Two-sided bounds on the ionization energies of H₂AlOH

H₂AlOH has a symmetric H₂Al–O unit in the yz plane, with z pointing from Al to O, and H′ turned about z by τ from the +y side. It has Al–H = 1.58 Å, Al–O = 1.71 Å, O–H′ = 0.96 Å, ∠HAlO = 118°, ∠AlOH′ = 126° and τ = 0°. Ĥ is the Coulomb Hamiltonian of 8 electrons (16 more are frozen) in 8 orbitals: 8a′² 9a′² 2a″² 10a′² of Hartree–Fock (RHF) in cc-pVDZ, and the span of their 4 most occupied MP2 natural virtuals. Its rounded integrals define a finite-basis problem, not the continuum one. Energies are in eV, with totals counted from E(RHF) = −318.564 Eh. The Fock levels are 8a′ −14.88 (46% on O), 9a′ −13.37 (43% on O), 2a″ −13.32 (94% on O), 10a′ −11.57 (68% on H), 11a′ 11.50 (53% on Al), 12a′ 16.98, 3a″ 20.27 and 13a′ 25.95. Percentages are uncertified weights of orbitals on sets of like atoms and, below, of vectors in excitations i → a of the RHF determinant (only the largest are listed).

ψ is the lowest of 924 ¹A′ states (in Cs). Bound the vertical ionization energies I₁ ≤ I₂ ≤ …, counted within each symmetry, to ²A′ and ²A″ states of H₂AlOH⁺ in the same orbitals, with trial spaces of up to n + 1 holes and n particles (1h, 2h1p, …) and sharp floors under higher levels. Bounds are rounded outwards. Widths are taken from the printed bounds; other table entries, intermediate steps and diagnostics use unrounded values.

As exceptions, the intervals for I + ε and comparisons between bounds come from the printed numbers. In the tables, the Ritz value θ₁ is an upper bound, and so is rounded up.

A converged Temple bound fixes ψ's energy at −1.8075. Counted from there, Ritz values θ_j are upper bounds on I_j. Let W be the Gram matrix of their residuals, with W₁₁ = σ₁². Let β_m be level m + 1, rounded down after an untimed diagonalization and proved by a Cholesky factorization, so that I_(m+1) ≥ β_m. If θ_m < β_m, the eigenvalues of the m×m matrix θ_j δ_jk − W_jk/√((β_m − θ_j)(β_m − θ_k)) are lower bounds on I₁ to I_m (Lehmann; Temple for m = 1).

²A′ has 1204 states, beginning with 90% 10a′ hole, 84% 9a′ hole, 85% 8a′ hole and 55% 10a′² → 11a′, and β₁ = 12.46, β₂ = 14.05 and β₃ = 23.49. The bare 10a′ hole has θ = 11.573 + 1.808, and 21% of its variance is from 2h1p terms; its largest part is 17% 2a″² 10a′ → 3a″². At 3h2p, θ₁ = 11.101, θ₂ = 12.586, W₁₁ = 7.869, W₂₂ = 8.938 and |W₁₂| = 0.6909. Temple gives I₁ ≥ 11.101 − 7.869/(12.46 − 11.101) ≈ 5.31. For m = 2 the diagonal is 11.101 − 7.869/2.949 = 8.43 and 12.586 − 8.938/1.464 = 6.48, and the coupling 0.6909/√(2.949×1.464) = 0.333, so I₁ ≥ 6.42 and I₂ ≥ 8.48.
space | size | ms | θ₁ | σ₁ | I₁ ≥ (m = 1) | I₁ ≥ (m = 2) | I₁ ≥ (m = 3) | I₂ without β₁ | I₃ without β₂
1h | 3 | 5 | 13.39 | 9.96 | – | – | −2.61 | [3.49, 15.19] | [3.97, 16.69]
2h1p | 39 | 5 | 12.33 | 8.10 | −493 | −119 | 4.88 | [5.28, 13.61] | [10.08, 15.50]
3h2p | 215 | 9 | 11.11 | 2.81 | 5.31 | 6.42 | 10.46 | [11.76, 12.59] | [13.24, 14.18]
4h3p | 602 | 43 | 11.03 | 1.56 | 9.33 | 10.16 | 10.82 | [12.33, 12.49] | [13.81, 14.09]
5h4p | 989 | 130 | 11.000 | 0.387 | 10.896 | 10.950 | 10.987 | [12.454, 12.470] | [14.039, 14.057]
6h5p | 1165 | 220 | 10.9983 | 0.133 | 10.9862 | 10.9924 | 10.9968 | [12.4670, 12.4681] | [14.0528, 14.0550]
At 2h1p, m = 3 is 68 times as tight as Temple.

²A″ has 1148 states, beginning with 92% 2a″ hole, 80% 2a″ 10a′ → 11a′, 36% 9a′ 2a″ → 11a′ and 81% 2a″ 10a′ → 11a′, and β₁ = 23.58, β₂ = 25.69 and β₃ = 28.60. The bare 2a″ hole has θ = 13.324 + 1.808, and 56% of its variance is from 2h1p terms; its largest part is 22% 2a″² → 3a″. At 2h1p, Temple gives I₁ ≥ 12.991 − 5.937²/(23.58 − 12.991) ≈ 9.66.
space | size | ms | θ₁ | σ₁ | I₁ ≥ (m = 1) | I₁ ≥ (m = 2) | I₁ ≥ (m = 3)
1h | 1 | 2 | 15.14 | 11.5 | −0.48 | – | –
2h1p | 29 | 4 | 13.00 | 5.94 | 9.66 | – | −352
3h2p | 197 | 6 | 12.25 | 3.03 | 11.42 | 9.95 | 11.67
4h3p | 574 | 26 | 12.134 | 0.972 | 12.050 | 12.063 | 12.075
5h4p | 951 | 120 | 12.124 | 0.410 | 12.108 | 12.110 | 12.112
6h5p | 1119 | 180 | 12.1218 | 0.0664 | 12.1213 | 12.1213 | 12.1214
At 3h2p, m = 3 is 1.4 times as tight as Temple. At 2h1p, m = 3 is 110 times looser than Temple.

The best bounds, including those from β, compare with Koopmans' theorem (ε is the Fock level, as rounded) as follows, for the distinct tabulated levels enclosed to within 2 eV:
state | largest part | I | width/I | Koopmans' −ε | I + ε
1 ²A′ | 90% 10a′ hole | [10.9968, 10.9983] | 0.014% | 11.57 | [−0.5732, −0.5717]
1 ²A″ | 92% 2a″ hole | [12.1214, 12.1218] | 0.0033% | 13.32 | [−1.1986, −1.1982]
2 ²A′ | 84% 9a′ hole | [12.4670, 12.4681] | 0.0088% | 13.37 | [−0.9030, −0.9019]
3 ²A′ | 85% 8a′ hole | [14.0528, 14.0550] | 0.016% | 14.88 | [−0.8272, −0.8250]